The magnetization curve of the spin-(1, ½) Heisenberg zigzag ladder with unequal legs

Each cell n ∈ ℤ has spins aₙ and bₙ of lengths 1 and ½ (ħ = 1), and

H = H₀ − h Sᶻ_total, with H₀ = Σₙ [aₙ·bₙ + bₙ·aₙ₊₁ − 1.5 aₙ·aₙ₊₁ + 0.5 bₙ·bₙ₊₁].

Bound M, the ground state's Sᶻ per cell, for h ≥ 0.

Bounds on energies, M and h are rounded outwards (lower ones down, upper ones up). Widths come from the printed bounds.

Let e(h) be the ground-state energy per cell. At h = 1.5, the translates of

K = 0.4 a₂·b₂ + 0.6 a₃·b₃ + 0.6 b₁·a₂ + 0.4 b₂·a₃ − 1.5 a₂·a₃ + 0.25 b₁·b₂ + 0.25 b₂·b₃ − 0.75 aᶻ₂ − 0.75 aᶻ₃ − 0.5 bᶻ₁ − 0.5 bᶻ₂ − 0.5 bᶻ₃

add up to H. The lowest sectors of K begin at −3.5322 for total Sᶻ = ½ (18 states), −3.530 for 3/2 (12), −3.341 for 5/2 (5) and −2.625 for 7/2 (1). So e(1.5) ≥ −3.533.

Below, L ≤ e comes in the same way from clusters of up to nine spins, with optimized weights. These are separate certificates, which are not printed, and L(1.5) = −3.485 improves on the bound from K. A matrix-product state with ⟨H₀⟩ ≤ ε and magnetization m (both rounded safely) gives e ≤ U = ε − hm, rounded up. Reversing all spins shows that M ≥ 0 for h > 0. A ground state at h is a trial state at h′, so (h′ − h)M ≤ U(h) − L(h′), and the best h′ on each side gives the last column. A cluster certificate proves M = 1.5 for h > 3.001.

h | ε | m | U | L | proved M
0 | −2.7182 | 0.5 | −2.7182 | −2.747 | within ±0.52
0.25 | −2.7182 | 0.5 | −2.8432 | −2.858 | 0.38 to 0.52
0.5 | −2.7182 | 0.5 | −2.9682 | −2.979 | 0.442 to 0.517
0.75 | −2.7182 | 0.5 | −3.0932 | −3.104 | 0.470 to 0.523
1 | −2.7182 | 0.5 | −3.2182 | −3.231 | 0.480 to 0.534
1.25 | −2.7182 | 0.5 | −3.3432 | −3.357 | 0.485 to 0.568
1.5 | −2.7182 | 0.5 | −3.4682 | −3.485 | 0.48 to 0.67
1.75 | −2.4413 | 0.6687 | −3.6115 | −3.634 | 0.50 to 0.84
2 | −1.8526 | 0.9743 | −3.8012 | −3.82 | 0.66 to 1.02
2.25 | −1.8012 | 1 | −4.0512 | −4.0584 | 0.92 to 1.03
2.5 | −1.8012 | 1 | −4.3012 | −4.3081 | 0.971 to 1.052
2.75 | −1.4364 | 1.1345 | −4.5562 | −4.564 | 0.99 to 1.28
3 | −0.37499 | 1.5 | −4.87499 | −4.87501 | 1.24 to 1.5
3.25 | −0.375 | 1.5 | −5.25 | −5.25 | 1.5

The trial energy −2.7182 − 0.5h exceeds L(0) by at most 0.0288 and L(1.5) by at most 0.0168, so 0.5 − 0.0288/h ≤ M ≤ 0.5 + 0.0168/(1.5 − h) in between. For 0.375 ≤ h ≤ 1.125, this keeps M within 0.42 to 0.55, where 1/2 is 1/3 of saturation. The trial state at h = 0 has, averaged over n, ⟨aᶻₙ⟩ = 0.854, ⟨bᶻₙ⟩ = −0.354, ⟨aₙ·bₙ⟩ = −0.707, ⟨bₙ·aₙ₊₁⟩ = −0.707, ⟨aₙ·aₙ₊₁⟩ = 0.943 and ⟨bₙ·bₙ₊₁⟩ = 0.222.

The trial states stay at m ≈ 1 (2/3 of saturation) from h = 2.25 to 2.5, but with U − L up to 0.0072 there, M is held only loosely. The trial state at h = 2.25 has, averaged over n, ⟨aᶻₙ⟩ = 0.947, ⟨bᶻₙ⟩ = 0.053, ⟨aₙ·bₙ⟩ = −0.109, ⟨bₙ·aₙ₊₁⟩ = −0.109, ⟨aₙ·aₙ₊₁⟩ = 0.974 and ⟨bₙ·bₙ₊₁⟩ = −0.244.

At h = 0.75, the rows 0.25 and 1.5 give (−2.858 + 3.0932)/0.5 ≤ M ≤ (−3.0932 + 3.485)/0.75. That interval depends on the cluster (a run of sites in the order a₁, b₁, a₂, …) as follows.

best of up to three clusters of each length, by the sum of both L | L(0.25) | L(1.5) | M(0.75) | width, as a part of saturation | time
a₁…b₂ | −3.001 | −3.628 | 0.18 to 0.72 | 36% | 0.06 s
a₁…a₃ | −2.901 | −3.574 | 0.38 to 0.65 | 18% | 0.1 s
a₁…b₃ | −2.899 | −3.524 | 0.38 to 0.58 | 13% | 0.3 s
a₁…a₄ | −2.87 | −3.513 | 0.44 to 0.56 | 8.0% | 0.8 s
a₁…b₄ | −2.869 | −3.494 | 0.448 to 0.535 | 5.8% | 2 s
first table (up to 9 spins) | −2.858 | −3.485 | 0.470 to 0.523 | 3.5% | 3 s

The rounded table can't prove an exactly flat plateau, but it limits how wide one can be. A state of magnetization M has ⟨H₀⟩ ≥ L + hM for every row of the first table. To be a ground state it must lie at or below every trial energy, which is possible only between the fields listed here for chosen values of M.

M | ⟨H₀⟩ ≥ | lowest h | highest h
0 | −2.747 | 0 | (−2.7182 + 2.747)/0.5 ≤ 0.06
1/2 | −2.729 | 0 | (−2.4413 + 2.729)/(0.6687 − 0.5) ≤ 1.71
1 | −1.8081 | (−1.8081 + 2.4413)/(1 − 0.6687) ≥ 1.91 | (−1.4364 + 1.8081)/(1.1345 − 1) ≤ 2.77